Weighted clusters for the mixed-spin (1/2, 1) Heisenberg model on the pendant-spin quartz net, J = (1, −0.4)

Spins 1/2 (A sites) and 1 (B sites) sit on the infinite quartz net with one extra site hanging from every site. Its 3D cell has six sites (A1 to A3, B1 to B3), and A2(−1,−1,0) is A2 shifted by (−1,−1,0) cells. Each cell's nine bonds form two symmetry classes:
class 1, J₁ = 1: A1–A2, A1–A2(−1,−1,0), A1–A3(0,0,1), A1–A3(0,−1,1), A2–A3, A2–A3(1,0,0) (making a connected net)
class 2, J₂ = −0.4: A1–B1, A2–B2, A3–B3 (to the pendant sites, making dimers)
H = Σ J Sᵢ·Sⱼ counts each bond once, with ħ = 1. Bound the ground-state energy per site, e.

Bounds are rounded outwards (lower ones down, upper ones up), and a tiny safety margin can shift even round values. Unless stated otherwise, gaps and percentages come from the printed numbers.

Let c₁, c₂ be the means of ⟨S·S⟩ over each class. Then e = c₁ − 0.2 c₂. Adding angular momenta shows −c₂ ≥ −1/2 on a bond and 4c₁ ≥ −3/2 on a four-arm star (A1, A2, A3(0,0,1), A2(−1,−1,0), A3(0,−1,1)). Multiplying by 0.2 and 0.25 and summing gives e ≥ −0.4750.

Any state bounds e from above. These repeat a unit along the given cell vectors, perhaps with commuting or disjoint gates on top, so that interval arithmetic can evaluate them on the infinite lattice.
optimized unit | repeated by | e ≤
twelve unentangled spins | (1,0,0) (0,1,0) (0,0,2) | −0.35 + 10⁻⁶
twelve spins with 18 commuting gates exp(−iθSᶻSᶻ), one a bond, in local axes | (1,0,0) (0,1,0) (0,0,2) | −0.4081
one 14-site and ten 1-site clusters | (1,2,0) (1,1,−2) (1,0,0) | −0.3818
one 14-site and ten 1-site clusters joined by three 4-site gates | (1,2,0) (1,0,0) (0,0,2) | −0.4039

For Anderson's cluster bound, spread one cell's total couplings, 6 for c₁ and −1.2 for c₂, over the matching terms in a cluster, to make an operator W. Averaged over its symmetry copies, ⟨W⟩ = 6e in the ground state, so e ≥ λ/6 for its lowest eigenvalue λ. The weights can be tuned, and other terms added with weights that cancel over equivalent places, since neither changes that average. These are six of 39 clusters tried with tuned weights, each the best trade-off of bound and simplicity in its size range, except VI, picked as a weaker contrast:
I, A1 with four of its five neighbours: A1, A2(−1,−1,0), A2, A3(0,−1,1), B1
II, A1 with its five neighbours: A1, B1, A2, A3(0,0,1), A2(−1,−1,0), A3(0,−1,1)
III, A1 with its five neighbours and four further sites: A1, B1, A2, A3(0,0,1), A2(−1,−1,0), A3(0,−1,1), A3, A2(0,0,1), A3(0,−1,0), A2(−1,−1,1)
IV, A1 with its five neighbours and five further sites: A1, A2(−1,−1,0), A2, A3(0,−1,1), A3(0,0,1), B1, A2(−1,−1,1), A2(0,0,1), A3(0,−1,0), A3, B2(−1,−1,0)
V, A1 with its five neighbours and six further sites: A1, A2(−1,−1,0), A2, A3(0,−1,1), A3(0,0,1), B1, A2(−1,−1,1), A2(0,0,1), A3(0,−1,0), A3, B2(−1,−1,0), B2
VI, a class-1 hexagon with six of its 18 neighbours: A1, A2, A3, A2(−1,0,0), A1(0,1,0), A3(0,0,1), B3, B3(0,0,1), A1(−1,0,0), A2(0,1,0), A1(1,1,0), A2(−1,−1,0)

The table has certified lower bounds on e, with the number of free weights in brackets. The gap is from a row's best bound to the best trial state's energy, relative to that energy's magnitude, 0.4081.
cluster | sites | bonds by class | equal weights | tuned weights | added pair terms | added four-site terms | gap | seconds
I | 5 | 3+1 | −0.5167 | −0.5167 (2) | −0.5167 (4) | −0.5167 (7) | 27% | 0.1
II | 6 | 4+1 | −0.4751 | none free | none free | none free | 16% | <0.1
III | 10 | 8+1 | −0.5418 | −0.4620 (1) | −0.4543 (3) | none free | 11% | 0.3
IV | 11 | 8+2 | −0.5378 | −0.4609 (8) | −0.4420 (37) | not run | 8.3% | 4
V | 12 | 8+3 | −0.5312 | −0.4591 (4) | −0.4371 (17) | not run | 7.1% | 5
VI | 12 | 10+2 | −0.4963 | −0.4772 (2) | −0.4706 (5) | −0.4705 (12) | 15% | 1
On V, tuned weights close 59% of the gap from −0.5312 and added pair terms 18%. The 11 sites of IV beat the 12 of VI by 0.0285.

Number the sites of V from 1 to 12. Each row's terms share its weight evenly.
for | terms | equal weight | mean in a ground state of that W | tuned weight
c₁ | 1–2, 1–3 | 1.5 | −0.305 | 2.8
c₁ | 1–4, 1–5 | 1.5 | −0.250 | 2.5
c₁ | 2–9, 3–10 | 1.5 | −0.574 | 0.4
c₁ | 4–7, 5–8 | 1.5 | −0.664 | 0.3
c₂ | 1–6 | −0.4 | 0.423 | −0.7
c₂ | 2–11, 3–12 | −0.8 | 0.409 | −0.5
Equal weights let c₁ be −0.664 on 4–7 but −0.250 on the equivalent 1–4. Tuning gives these two terms the weights 0.15 and 1.3, and both means become −0.367 in a mixture of the tuned W's lowest states. For total Sᶻ = 1/2, 3/2, 5/2, 7/2, 9/2, W's lowest levels are −2.7546, −2.7277, −2.6787, −2.5991, −2.4665, and no other sector goes below the least of them. With these rounded weights, interval Cholesky factorization proves W ≥ −2.7547, so e ≥ −0.4592. The table's −0.4591 comes from a separate certificate, with the weights tuned to seven decimals.

That optimum still tells apart operators that the lattice makes equivalent. Added terms equalize the sets (a), (b) and (c) in turn, each the best of up to four tried, using six of the 13 further free weights.
set | added terms | mean just before its turn | weight
(a) | S·S on 1–11, 1–12 | −0.376 | 0.73
(a) | S·S on 2–6, 3–6 | −0.619 | −0.33
(a) | S·S on 4–6, 5–6 | −0.647 | −0.36
(a) | S·S on 9–11, 10–12 | −0.702 | −0.04
(b) | S·S on 1–7, 1–8 | 0.245 | 0
(b) | S·S on 1–9, 1–10 | 0.240 | −0.82
(b) | S·S on 2–4, 3–5 | 0.248 | 0.82
(c) | S·S on 2–10, 3–9 | −0.339 | −0.06
(c) | S·S on 4–8, 5–7 | −0.314 | 0.06
The six earlier weights are now 2.94, 3.02, −0.06, 0.1, −1.49, 0.29. With this rounding, W ≥ −2.6254, so e ≥ −0.4376, a gain of 0.0216. With unrounded weights, the three steps bring 98%, 1% and 1% of the gain. The table's −0.4371 comes from a separate certificate, with all 17 free weights tuned to seven decimals.

The best lower bound is the table's entry for V with added pair terms, whose certificate isn't printed. So −0.4371 ≤ e ≤ −0.4081, which is 0.0581 to 0.0871 below the unentangled state's −0.35. Quantum Monte Carlo on 1296 sites at temperature 1/20 gives an uncertified −0.4086 ± 0.0001, 98% of the way from the lower bound to the upper.
uncertified mean | optimum of cluster V | best trial state | difference × coefficient in e
c₁ | −0.3498 | −0.3179 | 0.0319
c₂ | 0.4364 | 0.4511 | −0.0029
The last column adds up to 0.0290, which is cluster V's gap.

Retuning cluster V, without added terms, at other values of J₂ gives these bounds, beside its uncertified means:
J₂ | e ≥ | c₁ | c₂
−1 | −0.5998 | −0.36 | 0.48
−0.8 | −0.5523 | −0.36 | 0.47
−0.6 | −0.5054 | −0.37 | 0.47
−0.2 | −0.4141 | −0.37 | 0.44
0 | −0.3744 | −0.37 | 0.05
0.4 | −0.4668 | −0.35 | −0.61
Used as a trial state at another J₂, the original ground state has energy e + (0.5 c₂)(J₂ + 0.4), which can't be below that row's bound. Since e ≤ −0.4081, J₂ = 0 gives c₂ ≥ (−0.3744 + 0.4081)/0.2 ≥ 0.168.